Bounds on the lowest ²A₁ and ⁴B₂ levels of BeH₃⁴⁺ (75° rhombus, R = 1.25 bohr)

Three electrons move in the continuum around fixed nuclei: Be, H(1), H(2) and H(3) go round a rhombus of side R, whose angle at Be is 75°, where R = 1.25. In atomic units Ĥ = h₁ + h₂ + h₃ + 1/r₁₂ + 1/r₁₃ + 1/r₂₃, with h = −∇²/2 − 4/r_Be − 1/r_H(1) − 1/r_H(2) − 1/r_H(3). Energies omit the nuclear repulsion, 2·1/1.25 + 2·4/1.25 + 1/1.522 + 4/1.983 ≈ 10.674. The point group is C2v, with Be at (0, 0, 0.57), H(1) at (0, 0.76, −0.43), H(2) at (0, 0, −1.42) and H(3) at (0, −0.76, −0.43). In each of the sectors ²A₁ (totally symmetric) and ⁴B₂ (transforming like y), the levels are E₀ ≤ E₁ ≤ …, with each multiplet counted once. Enclose E₀.

Bounds are rounded outwards (lower ones and ρ down, upper ones up). Percentage gaps come from the printed numbers.

The simplest bound unites the centres. With the hydrogen-like g_A = −∇²/2 − 7/r_A, h = (4/7)g_Be + (1/7)g_H(1) + (1/7)g_H(2) + (1/7)g_H(3), so dropping the repulsion and filling each g's shells gives at least −55.125 for doublets (1s² 2s) and −36.75 for quartets (1s 2s 2p). The states of h below −1.17 are counted by the eigenvalues above 1 of its Birman–Schwinger kernel. Expanding that in 2024 Sturmians, with a bound on the rest, shows that eigenvalue number 30 is at most 0.977, so there are only 29: 12×a₁ + 7×b₂ + 7×b₁ + 3×a₂. Gaussian orbitals |i⟩ approximate those, and 6×a₁ + 2×b₂ + 2×b₁ + a₂ more allow for correlation. Bounds on their residuals prove h ≥ Σ eᵢ|i⟩⟨i| − 1.17(1 − P), where P projects on all 40. These are the main ones used below, with their radius about the centre of charge, their mean inverse distance from each kind of centre (which shows where they sit) and their e:

orbital | √⟨r²⟩ | ⟨1/r_Be⟩ | ⟨1/r_H(1)⟩ | ⟨1/r_H(2)⟩ | e
1a₁ | 0.696 | 3.99 | 0.81 | 0.51 | −10.128
2a₁ | 1.04 | 1.04 | 1.19 | 0.94 | −4.988
1b₂ | 1.18 | 1.01 | 1.05 | 0.59 | −4.254
1b₁ | 1.24 | 1.08 | 0.73 | 0.53 | −3.864
3a₁ | 1.6 | 1.10 | 0.56 | 0.39 | −3.434
4a₁ | 1.6 | 0.76 | 0.77 | 1.31 | −3.152
2b₂ | 1.6 | 0.79 | 0.82 | 0.63 | −2.796
5a₁ | 2.0 | 0.64 | 0.66 | 0.50 | −2.381
1a₂ | 1.9 | 0.60 | 0.60 | 0.47 | −2.305

Without repulsion a configuration has its bare energy, the sum of its e. Bazley's projection restores part of the repulsion: by Cauchy–Schwarz, 1/r₁₂ is at least the operator that is (Q r₁₂ Q)⁻¹ on a set Q of orbital pairs and 0 elsewhere. One use of it is to split Ĥ into pairs, as half the sum of hᵢ + hⱼ + 2/rᵢⱼ. Each term is then above −13.549 (³A₁) as a triplet and −16.185 (¹A₁) as a singlet. That gives (3/4)(−13.549 − 16.185) ≥ −22.301 for doublets, which have on average 3/2 pairs of each kind, and (3/2)(−13.549) ≥ −20.324 for quartets, whose three pairs are all triplets. With the three projected repulsions kept together, a state with an electron outside P is only known to lie above the other two electrons' bound plus that electron's −1.17. That is a ceiling on the bounds, at −18.129 − 1.17 = −19.299 for doublets and −14.300 − 1.17 = −15.470 for quartets. With all pairs in Q, the sectors with the lowest bounds are:

sector | lowest configuration | bare | configurations | E₀ ≥
²A₁ | (1a₁)² 2a₁ | −10.128 − 10.128 − 4.988 = −25.244 | 5790 | −21.507
²B₂ | (1a₁)² 1b₂ | −10.128 − 10.128 − 4.254 = −24.510 | 5325 | −20.712
²B₁ | (1a₁)² 1b₁ | −10.128 − 10.128 − 3.864 = −24.120 | 5325 | −20.289
²A₂ | (1a₁)² 1a₂ | −10.128 − 10.128 − 2.305 = −22.561 | 4880 | −19.390
⁴B₂ | 1a₁ 2a₁ 1b₂ | −10.128 − 4.988 − 4.254 = −19.370 | 2487 | −17.059
⁴B₁ | 1a₁ 2a₁ 1b₁ | −10.128 − 4.988 − 3.864 = −18.980 | 2487 | −16.653
⁴A₁ | 1a₁ 2a₁ 3a₁ | −10.128 − 4.988 − 3.434 = −18.550 | 2544 | −16.427
⁴A₂ | 1a₁ 1b₂ 1b₁ | −10.128 − 4.254 − 3.864 = −18.246 | 2362 | −15.862

The next bare energies in ²A₁ are (1a₁)² 3a₁ at −23.690, (1a₁)² 4a₁ at −23.408 and (1a₁)² 5a₁ at −22.637. The next bare energies in ⁴B₂ are 1a₁ 2a₁ 2b₂ at −17.912, 1a₁ 1b₂ 3a₁ at −17.816 and 1a₁ 1b₂ 4a₁ at −17.534. With Q limited to pairs of the lowest orbitals (35 s in all), the ceiling and the first two levels' bounds are:

orbitals | ²A₁ ceiling | E₀ ≥ | E₁ ≥ | ⁴B₂ ceiling | E₀ ≥ | E₁ ≥
2 | −19.576 | −21.880 | −21.841 | −15.553 | −18.629 | −17.818
3 | −19.574 | −21.876 | −21.839 | −15.544 | −17.228 | −17.171
4 | −19.572 | −21.873 | −21.837 | −15.544 | −17.228 | −17.171
6 | −19.528 | −21.804 | −20.740 | −15.515 | −17.200 | −17.142
9 | −19.521 | −21.789 | −20.664 | −15.510 | −17.168 | −16.453
13 | −19.517 | −21.779 | −20.355 | −15.507 | −17.146 | −15.970
29 | −19.499 | −21.751 | −20.317 | −15.499 | −17.126 | −15.931
34 | −19.433 | −21.662 | −20.226 | −15.483 | −17.100 | −15.897
40 | −19.299 | −21.507 | −20.071 | −15.470 | −17.059 | −15.879

For a normalized ψ of K symmetrized correlated Gaussians, λ = ⟨Ĥ⟩ is an upper bound and r = (Ĥ − λ)ψ is the residual. If λ < ρ ≤ E₁, then (Ĥ − E₀)(Ĥ − ρ) ≥ 0, which gives Temple's E₀ ≥ λ − ‖r‖²/(ρ − λ). Even with half its kinetic energy, h is certified to stay above −19.8. So with T the electrons' kinetic energy and any s > 0, Ĥ + c ≥ (T + s)/2 for c = 59.4 + s/2. Dividing the product by Ĥ + c discounts the residual's short wavelengths, and gives the weighted bound E₀ ≥ λ − μ(ρ + c)/(ρ − λ) for a certified μ ≥ 2⟨r|(T + s)⁻¹|r⟩. Both norms are rounded up far enough to cover the rounding of λ.

²A₁ has ρ = −20.071, s = 20 and c = 69.4:

K | λ | ‖r‖² | μ | Temple's bound | weighted bound | seconds
4 | −21.051 | 84.4 | 0.287 | −107.2 | −35.498 | 0.2
8 | −21.180 | 63.0 | 0.122 | −78.0 | −26.607 | 0.4
16 | −21.229 | 43.4 | 0.0524 | −58.8 | −23.462 | 1.1
32 | −21.252 | 20.6 | 0.0171 | −38.7 | −21.967 | 4.6
64 | −21.260 | 11.8 | 0.00408 | −31.19 | −21.430 | 14
128 | −21.2619 | 6.55 | 0.000998 | −26.77 | −21.3033 | 55
256 | −21.26234 | 3.93 | 0.000206 | −24.57 | −21.27087 | 240

In the last row ρ − λ = 1.19134, so the weighted bound subtracts 0.000206·49.329/1.19134 ≤ 0.00853.

⁴B₂ has ρ = −15.879, s = 20 and c = 69.4:

K | λ | ‖r‖² | μ | Temple's bound | weighted bound | seconds
4 | −16.785 | 54.0 | 0.204 | −76.4 | −28.837 | 0.2
8 | −16.918 | 36.5 | 0.0992 | −52.1 | −22.028 | 0.5
16 | −16.981 | 24.0 | 0.0462 | −38.8 | −19.225 | 1.4
32 | −17.006 | 13.9 | 0.0191 | −29.4 | −17.914 | 4.0
64 | −17.017 | 9.73 | 0.00578 | −25.57 | −17.289 | 14
128 | −17.0197 | 5.53 | 0.00164 | −21.87 | −17.0967 | 62
256 | −17.0204 | 2.87 | 0.000445 | −19.54 | −17.0413 | 230

In the last row ρ − λ = 1.1414, so the weighted bound subtracts 0.000445·53.521/1.1414 ≤ 0.0209.

Here are the lower bounds together. In brackets is each one's gap to the best upper bound, relative to the ionization energy (the ion's ground energy, from a separate trial function, less this level's upper bound: −17.910 + 21.262 = 3.352 for ²A₁) and the mean electron repulsion (2.185 for ⁴B₂).

method | ²A₁ | ⁴B₂
united centres | −55.125 (1010%) | −36.75 (903%)
bare | −25.244 (119%) | −19.370 (108%)
pairs | −22.301 (31%) | −20.324 (151%)
Bazley, 40 orbitals | −21.507 (7.3%) | −17.059 (1.8%)
Temple | −24.57 (99%) | −19.54 (115%)
weighted | −21.27087 (0.25%) | −17.0413 (0.96%)
E₀ ∈ | [−21.27087, −21.26234] | [−17.0413, −17.0204]

⁴B₂ − ²A₁ is in [4.22104, 4.25047], and the first row whose bound on ⁴B₂ proves that order is "bare". Adding at least 10.673 for the centres puts ²A₁ above −10.598, at least 3.499 above separated ground-state Be²⁺ + H + H⁺ + H⁺ (at most −(4 − 5/16)² − 1/2 ≤ −14.097, by a screened 1s² trial function). Adding at least 10.673 for the centres puts ⁴B₂ above −6.369, at least 2.631 above separated ground-state Be³⁺ + H + H + H⁺ (−8 − 1/2 − 1/2 = −9). The lowest doublet is ²A₁, as the same methods give ²B₂ ≥ −20.712, ²B₁ ≥ −20.289 and ²A₂ ≥ −19.390. The lowest quartet is ⁴B₂, as the same methods give ⁴B₁ ≥ −16.653, ⁴A₁ ≥ −16.427 and ⁴A₂ ≥ −15.862. The last trial functions have these means, which are not bounds (Σ runs over the electrons or their pairs, and equivalent centres are averaged):

state | kinetic energy | r₁₂ | Σ1/rᵢⱼ | Σ1/r_Be | Σ1/r_H(1) | Σ1/r_H(2)
²A₁ | 15.306 | 1.28 | 3.645 | 8.157 | 2.724 | 2.136
⁴B₂ | 11.714 | 1.61 | 2.185 | 5.717 | 2.964 | 2.122